Inner projections for two charged anyons with statistics parameter 1/4 in a trap

Two anyons in a plane gain the phase exp(iπα), α = 1/4, on exchange, and their wavefunction vanishes at contact. They have H = ½(p₁² + p₂² + r₁² + r₂²) + V in oscillator units, with V = 5/r at distance r. E is the second level with relative angular momentum −2 + α and an unexcited centre of mass.

Bounds are rounded outwards (lower ones down, upper ones up). Gaps come from the printed numbers.

Write the state as f(r) times the free r^(7/4) exp(−r²/4). On f, H = 15/4 + K + V, and means ⟨…⟩ have the weight r^(9/2) exp(−r²/2). Here Krᵏ = k rᵏ − k(k + 7/2) rᵏ⁻², so Kr = −(9/2)/r + r and Kr² = −11 + 2r². Its levels are 0, 2, 4, 6, … ⟨Krᵏ⟩ = 0 and ⟨r⟩ = μ = √2 Γ(13/4)/Γ(11/4) ≈ 2.241535 give ⟨r⁻¹⟩ = (2/9)μ, ⟨r²⟩ = 11/2, ⟨r³⟩ = (13/2)μ, ⟨r⁴⟩ = 165/4 and ⟨r⁵⟩ = (221/4)μ.

Schwarz's inequality gives V ≥ |g⟩⟨g|/⟨g²/V⟩ for any g. Choosing g = (K − ε)f makes this weaker repulsion solvable: it lifts as many of K's levels above ε as the quadratic form G = ⟨fg⟩ + ⟨g²/V⟩ has negative directions. Try f = 1 − (2/11)r², with Kf = 2 − (4/11)r² and 1/V = r/5:
⟨f²⟩ = ⟨1 − (4/11)r² + (4/121)r⁴⟩ = 1 − 2 + 15/11 = 4/11
⟨rf²⟩ = ⟨r − (4/11)r³ + (4/121)r⁵⟩ = μ − (26/11)μ + (221/121)μ = (56/121)μ.
So G ≈ 0.20748(ε − 2)² − 0.36364(ε − 2), negative from 2.000 to 3.753. Hence E − 15/4 ≥ 3.752.

At ε = 3.999, one of two levels must be lifted:
f = 1 + 0.55r − 0.36r²
g = −2.475/r − 0.039 − 1.64945r + 0.71964r²
⟨fg⟩ ≈ ⟨−2.475/r − 1.40025 − 0.7799r − 0.173518r² + 0.989604r³ − 0.25907r⁴⟩ ≈ −1.604
⟨g²/V⟩ ≈ ⟨1.22513/r + 0.03861 + 1.63326r − 0.686712r² + 0.532911r³ − 0.474804r⁴ + 0.103576r⁵⟩ ≈ 1.539.
G ≈ −0.065 < 0, so E − 15/4 ≥ 3.999. Bazley's projection on 2, 3, 4, 8 and 16 of K's eigenfunctions gives 4.000, 4.0689, 4.0727, 4.0767 and 4.07762.

Building f from the first n of 1, r, r², …, with Rayleigh–Ritz in the same, encloses E − 15/4. Gaps are relative to V's shift of this level, about 2.08.
n | lower | upper | gap | time
3 | 3.99 | 4.16 | 8.2% | 10 ms
4 | 4.0732 | 4.0790 | 0.28% | 10 ms
6 | 4.07787266114 | 4.07787266207 | 4.5×10⁻⁸% | 20 ms
So 7.82787266114 ≤ E ≤ 7.82787266207.